A rational local energy for a three-term power-law potential in four dimensions

(a) A particle in four dimensions has H = −∇² + V with V = r³/4 + r²/2 + 3/r² (ħ²/2m = 1). E₀ is its lowest energy. Bound E₀ by Barta's inequality, with a polynomial factor in the positive function, and by a trial state.
(b) As in (a), with V = r³/2 + r²/2 + 3/r².
(c) As in (a), with V = 9r³ + r²/2 + 3/r².

Bounds are rounded outwards (lower ones down, upper ones up). Gaps and percentages come from the rounded numbers as printed.

(a) The ground state has no node, so work among radial states. Here ∇²ψ = ψ″ + 3ψ′/r, with weight r³.

If ψ > 0 and U = Hψ/ψ, the energy of any gψ is ∫ψ²(g′² + Ug²) with the same weight, so E₀ ≥ inf U.

Take ψ = φ = r e^(−2r). Then
  ψ′/φ = 1/r − 2
  ∇²ψ/φ = 4 − 10/r + 3/r²
  U = r³/4 + r²/2 − 4 + 10/r
  r(U − 9/2) = r⁴/4 + r³/2 − 17r/2 + 10 = (r − 5/3)²(r²/4 + 4r/3 + 3119/900) + (64/225)(r − 55/48)² ≥ 0
so E₀ ≥ 9/2 = 4.5.

Take ψ = (1 − 3r/2 + 17r²/6)φ with φ = r e^(−17r/6). It is positive, as 17r²/6 − 3r/2 + 1 = (17/6)(r − 9/34)² + 109/136. Then
  ψ′/φ = −289r²/36 + 51r/4 − 35/6 + 1/r
  ∇²ψ/φ = 4913r²/216 − 2023r/24 + 1445/18 − 157/(6r) + 3/r²
  U = (17r⁵/24 + 25r⁴/24 − r³/2 − 4805r²/216 + 2023r/24 − 646/9 + 65/(3r))/(1 − 3r/2 + 17r²/6)
  r(17r² − 9r + 6)(U − 43/8) = 17r⁶/4 + 25r⁵/4 − 3r⁴ − 16189r³/72 + 4433r²/8 − 5555r/12 + 130 = (r − 3/4)²[(r − 5/3)²(17r²/4 + 643r/24 + 4803/64) + 16(r − 9/8)² + 23r/216 + 325/1024] + (1/32)(r − 6)² + 281r/6144 + 739/16384 ≥ 0
so E₀ ≥ 43/8 = 5.375.

Upper bound. The mean energy of any trial state is at least E₀. The state ψ = r e^(−a²r²/2) has ⟨rⁿ⁺²⟩/⟨rⁿ⟩ = (n + 6)/(2a²) and ⟨r⟩ = 15√π/(16a), and kinetic energy 3a²/2. So ⟨H⟩ = 3a²/2 + 105√π/(128a³) + 3/(2a²) + 3a²/2, which has a minimum near a = 1.05, and a = 17/16 gives E₀ ≤ 867/512 + 3360√π/4913 + 384/289 + 867/512 < 5.928.

So 5.375 ≤ E₀ ≤ 5.928, a gap of 20% of the zero-point energy (2.75). Numerically (uncertified) E₀ ≈ 5.9197. On the same scale the lower bounds 4.500 and 5.375 miss it by 52% and 20%, and the upper by 0.30%.

(b) Take ψ = φ = r e^(−2r). Then
  ψ′/φ = 1/r − 2
  ∇²ψ/φ = 4 − 10/r + 3/r²
  U = r³/2 + r²/2 − 4 + 10/r
  r(U − 43/8) = r⁴/2 + r³/2 − 75r/8 + 10 = (r − 3/2)²(r²/2 + 2r + 31/8) + (r − 9/8)² + 1/64 ≥ 0
so E₀ ≥ 43/8 = 5.375.

Take ψ = (1 − 2r + 5r²/2)φ with φ = r e^(−7r/2). It is positive, as 5r²/2 − 2r + 1 = (r − 1)² + 3r²/2. Then
  ψ′/φ = −35r²/4 + 29r/2 − 15/2 + 1/r
  ∇²ψ/φ = 245r²/8 − 413r/4 + 395/4 − 67/(2r) + 3/r²
  U = (5r⁵/4 + r⁴/4 − r³/2 − 241r²/8 + 413r/4 − 365/4 + 55/(2r))/(1 − 2r + 5r²/2)
  r(5r² − 4r + 2)(U − 25/4) = 5r⁶/2 + r⁵/2 − r⁴ − 183r³/2 + 463r²/2 − 195r + 55 = (r − 3/4)²[r(r − 3/2)²(5r/2 + 47/4) + (1075/32)(r − 366/215)² + 211/22016] + 519r/1024 + 1919/8192 ≥ 0
so E₀ ≥ 25/4 = 6.25.

Upper bound. The state ψ = r e^(−a²r²/2) has ⟨rⁿ⁺²⟩/⟨rⁿ⟩ = (n + 6)/(2a²) and ⟨r⟩ = 15√π/(16a), and kinetic energy 3a²/2. So ⟨H⟩ = 3a²/2 + 105√π/(64a³) + 3/(2a²) + 3a²/2, which has a minimum near a = 1.15, and a = 7/6 gives E₀ ≤ 49/24 + 405√π/392 + 54/49 + 49/24 < 7.017.

So 6.250 ≤ E₀ ≤ 7.017, a gap of 23% of the zero-point energy (3.34). Numerically (uncertified) E₀ ≈ 7.0063. On the same scale the lower bounds 5.375 and 6.250 miss it by 49% and 23%, and the upper by 0.32%.

(c) Take ψ = φ = r e^(−3r). Then
  ψ′/φ = 1/r − 3
  ∇²ψ/φ = 9 − 15/r + 3/r²
  U = 9r³ + r²/2 − 9 + 15/r
  r(U − 29/2) = 9r⁴ + r³/2 − 47r/2 + 15 = r(r − 5/6)²(9r + 31/2) + (235/12)(r − 7/8)² + r/144 + 5/768 ≥ 0
so E₀ ≥ 29/2 = 14.5.

Take ψ = (1 − 3r + 8r²)φ with φ = r e^(−11r/2). It is positive, as 8r² − 3r + 1 = 8(r − 3/16)² + 23/32. Then
  ψ′/φ = −44r² + 81r/2 − 23/2 + 1/r
  ∇²ψ/φ = 242r² − 1947r/4 + 1063/4 − 103/(2r) + 3/r²
  U = (72r⁵ − 23r⁴ + 15r³/2 − 483r²/2 + 1947r/4 − 967/4 + 85/(2r))/(1 − 3r + 8r²)
  r(8r² − 3r + 1)(U − 84/5) = 72r⁶ − 23r⁵ + 15r⁴/2 − 3759r³/10 + 10743r²/20 − 5171r/20 + 85/2 = (r − 11/12)²[(r − 1/2)²(72r² + 181r + 323/6) + 256(r − 3/8)² + 183r/80 + 83/108] + 16189r/103680 + 9191/31104 ≥ 0
so E₀ ≥ 84/5 = 16.8.

Upper bound. The state ψ = r e^(−a²r²/2) has ⟨rⁿ⁺²⟩/⟨rⁿ⟩ = (n + 6)/(2a²) and ⟨r⟩ = 15√π/(16a), and kinetic energy 3a²/2. So ⟨H⟩ = 3a²/2 + 945√π/(32a³) + 3/(2a²) + 3a²/2, which has a minimum near a = 1.94, and a = 23/12 gives E₀ ≤ 529/96 + 51030√π/12167 + 216/529 + 529/96 < 18.864.

So 16.800 ≤ E₀ ≤ 18.864, a gap of 22% of the zero-point energy (9.42). Numerically (uncertified) E₀ ≈ 18.8215. On the same scale the lower bounds 14.500 and 16.800 miss it by 46% and 21%, and the upper by 0.45%.